Bose–Hubbard model on the ruby lattice at filling 1

Each site of the infinite ruby lattice (the 3.4.6.4 tiling) holds any number of bosons, n = b†b. A site has 2 hexagon bonds and 2 triangle bonds.
H = −Σ_hexagon K_ij − Σ_triangle K_ij + Σ u_i, with K_ij = b_i†b_j + h.c. and u = 2n(n − 1).
Bound e, the lowest energy per site at mean density ⟨n⟩ = 1.

Bounds and percentage ranges are rounded outwards (lower ends down, upper ends up). Gaps and other percentages come from the printed numbers.

Anderson's bound writes H as a sum of overlapping cluster Hamiltonians h, each at least its lowest level. A chemical potential handles the density: replacing u by v = u + 0.4n shifts e by 0.4. Each h conserves N = Σ n, so small N can be diagonalized (levels at or near the minimum are rounded down, to certified floors). For the tail of large N, h is bounded by a sum of one-site floors, since ±K_ij ≤ n_i + n_j.
A hexagon bond has h = −K₁₂ + ¼(v₁ + v₂). On |1, 1⟩, |2, 0⟩ (symmetrized) it is [0.2, −2; −2, 1.2]. For N = 0…4 the lowest levels are 0, −0.9, −1.3616, −1.346, −0.847. For whole n the floor is 0.5n² − 1.4n ≥ n − 2.8 on each end, so h ≥ N − 5.6, which is at least −0.6 from N = 5 on.
A triangle bond has the same h as a hexagon bond.
So e ≥ −0.4 − 1.3616 − 1.3616 ≥ −3.124.

For the star of bonds around a site, let h be 0.6u + 0.39n at the centre, plus the mean of 0.2u + 0.45n − K over its 2 hexagon neighbours, plus the mean of 0.2u + 0.45n − K over its 2 triangle neighbours. For N = 0…10 the lowest levels are 0, −0.696, −1.087, −1.323, −1.437, −1.441, −1.339, −1.132, −0.824, −0.414, 0.095. For whole n the floor is 1.2n² − 2.81n ≥ 0.6n − 2.21 on the centre, 0.2n² − 0.475n ≥ 0.6n − 1.425 on each of 2 tips and 0.2n² − 0.475n ≥ 0.6n − 1.425 on each of 2 tips, so h ≥ 0.6N − 7.91, which is at least −1.31 from N = 11 on. The stars add up to H with u replaced by u + 1.29n, so e ≥ −1.29 − 1.441 ≥ −2.731.

Trial states bound e from above. The best Gutzwiller product of one-site states that was found has probabilities P(0), P(1), … ≈ 0.262, 0.506, 0.202, 0.028, 0.002, <0.001, … with |⟨b⟩| = 0.96. From its unrounded amplitudes, on-site energy 1.181 and hopping −3.688 give e ≤ −2.507. Products of clusters of 2 sites, holding 1/6 of the hexagon bonds and 1/3 of the triangle bonds, give −2.519. Those of 3 sites, holding all the triangle bonds, give −2.537.

In the table, a cluster's bonds first have equal weights within a class, each with its share of its ends. Then each u, n and bond gets its own weight. The chemical potential is optimized for every entry. Sectors up to the listed N (lower for a row's smaller clusters) are certified one by one, on symmetric states, which hold the lowest level by Perron–Frobenius. A star's rim is the bonds among its tips. Gaps from the reweighted bounds to −2.537 are relative to T = 3.69, the size of the hopping energy in the cluster product.
clusters | sites | N ≤ | states in the largest sector | e ≥ (equal) | e ≥ (reweighted) | gap | seconds
bonds | 2, 2 | 24 | 13 | −3.124 | −3.124 | 16% | 0.2
triangles + hexagon bonds | 3, 2 | 8 | 10 | −3.010 | −2.997 | 12% | 0.1
4-rings | 4 | 10 | 76 | −2.807 | −2.807 | 7.3% | 0.08
stars | 5 | 13 | 756 | −2.736 | −2.731 | 5.3% | 0.5
stars with their rims | 5 | 13 | 756 | −2.746 | −2.731 | 5.3% | 0.5

Once averaged over the lattice's symmetries, a state has the same ⟨n⟩, ⟨u⟩ and ⟨K⟩ throughout each class, and reweighting exploits that. The optimum of the equally weighted stars has these uncertified averages:
part | averages | its best share of the class's u or K
α: 1 site of degree 4 | ⟨n⟩ = 1.00, ⟨u⟩ = 1.08 | 0.59
β: 2 sites of degree 1 | ⟨n⟩ = 1.00, ⟨u⟩ = 0.97 | 0.21
γ: 2 sites of degree 1 | ⟨n⟩ = 1.00, ⟨u⟩ = 0.97 | 0.20
2 hexagon bonds α–β | ⟨K⟩ = 1.88 | 1.00
2 triangle bonds α–γ | ⟨K⟩ = 1.88 | 1.00
After reweighting, ⟨u⟩ = 1.03 on sites, ⟨K⟩ = 1.88 on hexagon bonds and ⟨K⟩ = 1.88 on triangle bonds. Leaving the weights of n or of u unoptimized gives −2.732 or −2.736. With all weights free, also making equivalent sites agree on every P(n) up to n = 4 adds nothing visible. At the reweighted optimum (−2.731) the 5-site cluster has N = 5, and P(n) ≈ 0.239, 0.542, 0.200, 0.018, 0.001, <0.001, … on a site of degree 4, against 0.258, 0.513, 0.202, 0.026, 0.001, <0.001, … in the cluster product. Thus −2.731 ≤ e ≤ −2.537, and the Gutzwiller bound is too high by 0.81% to 6.1% of T.

With the hopping scaled by s, using reweighted stars:
s | e ≥ | Gutzwiller e ≤ | its largest |⟨b⟩|
1/4 | −0.219 | −0.082 | 0.67
1/2 | −0.929 | −0.755 | 0.89
3/4 | −1.805 | −1.602 | 0.94
5/4 | −3.682 | −3.440 | 0.97
3/2 | −4.646 | −4.391 | 0.98
2 | −6.597 | −6.321 | 0.99
As e is concave in s, the true hopping energy at s = 1 is at least (−6.597 + 2.537)/1 = −4.06 and at most (−2.537 + 0.929)/0.5 = −3.216.